A two-electron InAs quantum dot in a magnetic field

Two electrons move in a continuous plane with ħω₀ = 2 meV of parabolic confinement and a perpendicular field of 1 T. InAs is modelled by one band with m* = 0.023, dielectric constant 15.2 and |g*| = 15, taking 1 hartree = 27211.4 meV and μ_B = 0.057884 meV/T as exact. Is the ground state a singlet or a triplet?

Bounds on ε, on energies and on the fields at which levels change order are rounded outwards (lower ones down, upper ones up). Percentages come from the printed bounds.

In meV, ½ħω_c = 0.057884 × 1/0.023 = 2.5167, ħω = √(2² + 2.5167²) = 3.2146, and the effective hartree is 27211.4 × 0.023/15.2² = 2.7089. So the relative motion is p² + r²/4 + λ/r with λ = √(2.7089/3.2146) = 0.91798. If λ/r raises its lowest level of angular momentum m by ε, the energy is 3.2146(2 + m + ε) − 2.5167m, less 15 × 0.057884 × 1 = 0.8683 for the triplets of odd m. Only m ≥ 0 can win.

In the free state, Bazley gives ε ≥ min(λ/⟨r⟩, 2), and first order ε ≤ λ⟨r⟩/(2m + 1). The tangent 1/r ≥ 3/2a − r²/2a³ leaves an oscillator.
m | ⟨r⟩ | Bazley | a | tangent | first order
0 | √(π/2) | 0.732 | 1.6 | 0.8606 + 1(√0.5518 − 1), so 0.603 | 1.151
1 | (3/2)√(π/2) | 0.488 | 2.1 | 0.6557 + 2(√0.8018 − 1), so 0.446 | 0.576
2 | (15/8)√(π/2) | 0.390 | 2.5 | 0.5508 + 3(√0.8825 − 1), so 0.369 | 0.432

Now let f be that state times n powers of r. Rayleigh–Ritz gives upper bounds, and the inner projection λ/r ≥ λ|g⟩⟨g|r|g⟩⁻¹⟨g|, on the functions g = (free Hamiltonian − energy)f, gives lower ones.
m | at λ = 0 | simple bounds | n = 8
0 | 6.429 | [8.782, 10.130] | [9.42522, 9.42523]
1 | 6.259 | [7.827, 8.111] | [8.02588, 8.02589]
2 | 7.825 | [9.078, 9.214] | [9.18290, 9.18291]
The tangent at a = 2.9 puts m = 3 above 8.687 even with the Zeeman term, and rises by about 0.57 for each further m. So the ground state is the m = 1 triplet, with the m = 2 singlet 1.15701 to 1.15703 meV higher. The simple bounds already decide among the listed m.

The first five m have these energies at other fields, where a higher m may lie lower.
B (T) | ħω | λ | m = 0 | m = 1 | m = 2 | m = 3 | m = 4
0 | √(4 + 0²) = 2.000 | 1.164 | [6.261, 6.262] | [7.377, 7.378] | [9.065, 9.066] | [10.897, 10.898] | [12.788, 12.789]
0.25 | √(4 + 0.6292²) = 2.097 | 1.137 | [6.519, 6.520] | [6.856, 6.857] | [8.219, 8.220] | [9.297, 9.298] | [10.871, 10.872]
0.5 | √(4 + 1.258²) = 2.363 | 1.071 | [7.224, 7.225] | [6.900, 6.901] | [8.095, 8.096] | [8.581, 8.582] | [10.002, 10.003]
1.5 | √(4 + 3.775²) = 4.272 | 0.7963 | [12.079, 12.080] | [9.787, 9.788] | [11.107, 11.108] | [10.050, 10.051] | [11.689, 11.690]
2 | √(4 + 5.033²) = 5.416 | 0.7072 | [14.885, 14.886] | [11.795, 11.796] | [13.368, 13.369] | [11.729, 11.730] | [13.667, 13.668]
3 | √(4 + 7.550²) = 7.810 | 0.5889 | [20.611, 20.612] | [16.074, 16.075] | [18.274, 18.275] | [15.584, 15.585] | [18.230, 18.231]

These selected pairs of levels provably change order:
m | n | between (T) | width/upper end | time
0 and 1 | 2 | 0.3717 and 0.3729 | 0.32% | 0.26 s
0 and 1 | 3 | 0.37244 and 0.37249 | 0.013% | 0.21 s
0 and 1 | 4 | 0.37247 and 0.37248 | 0.0027% | 0.23 s
1 and 3 | 8 | 1.88491 and 1.88492 | 0.00053% | 0.32 s